Is there a gap in a qubit chain with the moves 0110 ↔ 1000 and 1100 ↔ 1101?

Each site of an infinite chain has the states |0⟩, |1⟩, and H = Σhᵢ, where hᵢ acts on 4 consecutive sites as P₁ + P₂ + 2P₃, with orthogonal projectors on
P₁: 3|0110⟩ − 2|1000⟩
P₂: |1100⟩ − 2|1101⟩
P₃: the span of |0001⟩, |1011⟩
Bound Δ, the infimum of the positive spectrum over all finite defects and domain walls between zero-energy states.

All bounds are rounded outwards (lower ones down, upper ones up). The percentage width comes from the printed bounds, as does the percentage after “at least”, which is rounded down.

Up to period 3, the repeating patterns on which no term acts are 0, 1, 01 and 001.

Upper bounds. H maps a finite defect in such patterns only to other shapes and positions of it, and any positive level among these is at least Δ. A search of hundreds of defects for low levels gave these examples:
- …000 1110 111… and …000 11100 111… form a closed class, which stays in place. On it 5H = [[24,−2], [−2,11]]. Here the lowest level is (35 − √185)/10 ≤ 2.140.
- …000 111… cannot move. On it H = 2.
- …111 0 111… and …111 00 111… form a closed class, which stays in place. On it 5H = [[14,−2], [−2,1]]. Here the lowest level is (15 − √185)/10 ≤ 0.1399.
- …1010 000… reaches more than 1000 shapes. Keeping 3, 10, 40, 200, 1000 of them, always adding the narrowest neighbour (widths up to 5, 7, 9, 11, 13), and minimizing ⟨H²⟩/⟨H⟩, which ignores zero modes, gives Δ ≤ 0.443, 0.0868, 0.08158, 0.08143, 0.08142.

On 5 sites, h₁+h₂ splits the strings on which it acts into connected classes:
00001 (and 4 more with this spectrum): 2
00110 01000 (and 1 more with this spectrum): [[9,−6], [−6,4]]/13, eigenvalues 0, 1
01100 01101 10000 10001: [[58,−26,−30,0], [−26,97,0,−30], [−30,0,20,0], [0,−30,0,150]]/65, characteristic polynomial 845x⁴ − 4225x³ + 6500x² − 3120x + 72, eigenvalues 0.0243, 0.896, 1.55, 2.53
10110 11000 11010: [[175,−30,0], [−30,33,−26], [0,−26,52]]/65, characteristic polynomial 65x³ − 260x² + 231x − 32, eigenvalues 0.169, 1.04, 2.79
11001 11011: [[1,−2], [−2,14]]/5, characteristic polynomial 5x² − 15x + 2, eigenvalues (15 − √185)/10, (15 + √185)/10

On 7 sites, h₁+h₂+h₃+h₄ has these lowest classes:
0010110 0011000 0011010 0100000 0100010: [[175,−30,0,0,0], [−30,78,−26,−30,0], [0,−26,97,0,−30], [0,−30,0,20,0], [0,0,−30,0,150]]/65, eigenvalues 0.0764, 0.966, 1.59, 2.53, …
the 10 strings connected to 0101100: eigenvalues 0.0773, 0.969, 1.21, 1.59, …
1001100 1001101 1010000 1010001: [[58,−26,−30,0], [−26,97,0,−30], [−30,0,20,0], [0,−30,0,150]]/65, characteristic polynomial 845x⁴ − 4225x³ + 6500x² − 3120x + 72, eigenvalues 0.0243, 0.896, 1.55, 2.53
1100100 1100101 1101100 1101101 1110000 1110001 1110100 1110101: [[13,0,−26,0,0,0,0,0], [0,13,0,−26,0,0,0,0], [−26,0,240,−26,−30,0,0,0], [0,−26,−26,279,0,−30,0,0], [0,0,−30,0,33,0,−26,0], [0,0,0,−30,0,163,0,−26], [0,0,0,0,−26,0,52,0], [0,0,0,0,0,−26,0,52]]/65, eigenvalues 0.122, 0.161, 0.217, 0.708, …
1110010 1110110 1111000 1111010: [[13,−26,0,0], [−26,227,−30,0], [0,−30,33,−26], [0,0,−26,52]]/65, characteristic polynomial 325x⁴ − 1625x³ + 1755x² − 455x + 32, eigenvalues 0.119, 0.217, 1.05, 3.61

Lower bounds. Let εₘ be the least nonzero level of m consecutive terms with open ends. Terms more than 3 apart commute, so their products are ≥ 0, and ‖h‖ ≤ 2. Squaring the block and adding its translates, as Knabe did, then gives Δ ≥ (mεₘ − 3² × 2)/(m − 3), which no length below makes positive. More flexibly, a semidefinite program makes Σᵢⱼhᵢhⱼ/(m − |i − j|) − γΣhᵢ/m + Y⊗1 − 1⊗Y ≥ 0 on the block, where Y acts on the excited states of m − 1 terms, within each class of strings that they connect. Over all translates Y cancels and only distant products are missing, so H² ≥ γH and Δ ≥ γ.
m | largest matrix | εₘ ≥ | in the class of | unknowns in Y | γ | seconds
4 | 10 | 0.0242 | 1001100 | 89 | fails (≈ −0.088) | 0.07
5 | 18 | 0.0242 | 01001100 | 291 | 0.0649 | 0.4
6 | 43 | 0.0242 | 001001100 | 984 | 0.0775 | 1
7 | 88 | 0.0242 | 0101001100 | 3734 | 0.08121 | 14
8 | 181 | 0.0242 | 00101001100 | – | not run | 0.2

What mattered at m = 6. Each version of that inequality is limited by a worst block state (uncertified), whose products at distance 0, 1, … add up to about the best γ, in units of its energy. With Y = 0 it has ≈0, ≈0, 5, 25, 1, 69% of its energy on successive terms, whereas Y forces equal shares.
version | % of its energy in the leading parts of h | products by distance | γ
Y = 0 | P₁: 74, P₃: 26, P₂: <1 | 1.257, 0.177, −1.347, −0.519, ≈0, ≈0 | none
no products beyond distance 3 | P₁: 77, P₃: 13, P₂: 10 | 1.1328, −0.7731, −0.3122, 0.0011 | 0.0486
full | P₁: 76, P₃: 13, P₂: 11 | 1.1309, −0.7658, −0.3225, 0.0134, 0.0195, 0.0021 | 0.0775

So 0.08121 ≤ Δ ≤ 0.08142, a width of 0.26% of the upper bound. The level ε₈ ≤ 0.0243, with ≈0, ≈0, ≈0, ≈0, ≈0, ≈0, 54, 46% of its energy on successive terms (averaged over its degenerate states), lies at least 70% below Δ: the ends put it inside the bulk gap.